Bound states of a waveguide link with two leads

← A · · · ↑
· B C D E F
G H · I · ·
J K · · · ·
· L · · · ·

The lettered columns are 2, 2, 2, 2, 2 and 2 wide, and the rows, from the top, 1, 1, 2, 2 and 1 high. Each arrow continues its row or column to infinity. With hard walls, bound the eigenvalues λₙ of −∇² below the continuum.

Bounds are rounded outwards (lower ones down, upper ones up). Gaps and binding energies come from the printed numbers.

The leads are 1 and 2 wide, so the continuum's edge is π²/4 = 2.467401. Hersch's method gives each shared border its own number p, and adds p∫ψ² over that border to the energy on one side and −p∫ψ² on the other, which changes nothing in total. Each piece then separates into intervals with these Robin coefficients at their ends (∞ at walls), and λ₁ is at least the lowest piece's level. The table gives each interval's two coefficients and its ground state, with rounded constants and coordinates measured within the piece, and adds up the exact levels, each rounded down.

piece | x ends: ground state | y ends: ground state | level ≥
A | (2.97, ∞): sin(1.36(2−x)) | (−1.24, ∞): sinh(0.869(1−y)) | 1.840 − 0.756 = 1.084
B | (∞, 2.96): sin(1.36x) | (−0.93, 1.24): sinh(0.876(1−y) + 0.88) | 1.838 − 0.768 = 1.070
C | (−2.96, 1.81): cosh(2.96(2−x) + 0.71) | (∞, ∞): sin(πy) | −8.762 + 9.869 = 1.107
D | (−1.81, 2.96): sinh(1.81(2−x) + 0.71) | (1.2, ∞): sin(2.09(1−y)) | −3.274 + 4.375 = 1.101
E | (−2.96, 1.81): cosh(2.96(2−x) + 0.71) | (∞, ∞): sin(πy) | −8.762 + 9.869 = 1.107
F | (−1.81, ∞): sinh(1.81(2−x)) | (∞, 1.18): sin(2.09y) | −3.267 + 4.349 = 1.082
G | (∞, −0.18): sin(0.650x) | (0.03, ∞): sin(0.804(2−y)) | 0.423 + 0.646 = 1.069
H | (0.18, ∞): sin(0.886(2−x)) | (0.01, 0.93): sin(0.534(2−y) + 0.52) | 0.784 + 0.285 = 1.069
I | (∞, ∞): sin(πx/2) | (∞, −1.2): sinh(1.18y) | 2.467 − 1.390 = 1.077
J | (∞, −0.12): sin(0.701x) | (∞, −0.03): sin(0.766y) | 0.490 + 0.586 = 1.076
K | (0.12, ∞): sin(0.855(2−x)) | (1.42, −0.01): sin(0.582y + 0.39) | 0.731 + 0.339 = 1.070
L | (∞, ∞): sin(πx/2) | (∞, −1.42): sinh(1.17y) | 2.467 − 1.371 = 1.096

The lead at A, with p = −2.97, has π² − 2.97² ≥ 1.048 and the lead at F, with p = −1.18, has π²/4 − 1.18² ≥ 1.075. So λ₁ ≥ 1.048.

Cutting off a lead 1.5 widths down with a Robin wall of coefficient κ leaves a tail that costs at least its threshold minus κ². So λₙ is at least the smaller of that and the cut region's n-th level, which finite elements bound by Lehmann–Goerisch. The same functions, with tails that decay at the rate κ, give upper bounds. Binding is the edge minus the upper bound.

n | widest lead's κ | lower | upper | binding/edge | gap/binding
1 | 1.157 | 1.12750 | 1.12751 | 54.3% | 0.00075%
2 | 0.2434 | 2.40798 | 2.40808 | 2.40% | 0.17%

Neumann cuts at the arrows' tails (Robin ones in narrower leads) leave level 3 at or above 2.826, so exactly two levels lie below the edge. The maps give the trial probabilities in percent (uncertified), with the sign of ψ, or ± where both signs matter.

n = 1, with under 1% in the leads:
 · <1  ·  ·  ·  ·
 ·  1 <1 <1 <1 <1
22 28  · <1  ·  ·
22 27  ·  ·  ·  ·
 · <1  ·  ·  ·  ·

n = 2, with under 1% in the leads:
  ·  +3   ·   ·   ·   ·
  · +17  <1  <1  <1  <1
 +6 +37   ·  <1   ·   ·
−13 −22   ·   ·   ·   ·
  ·  −2   ·   ·   ·   ·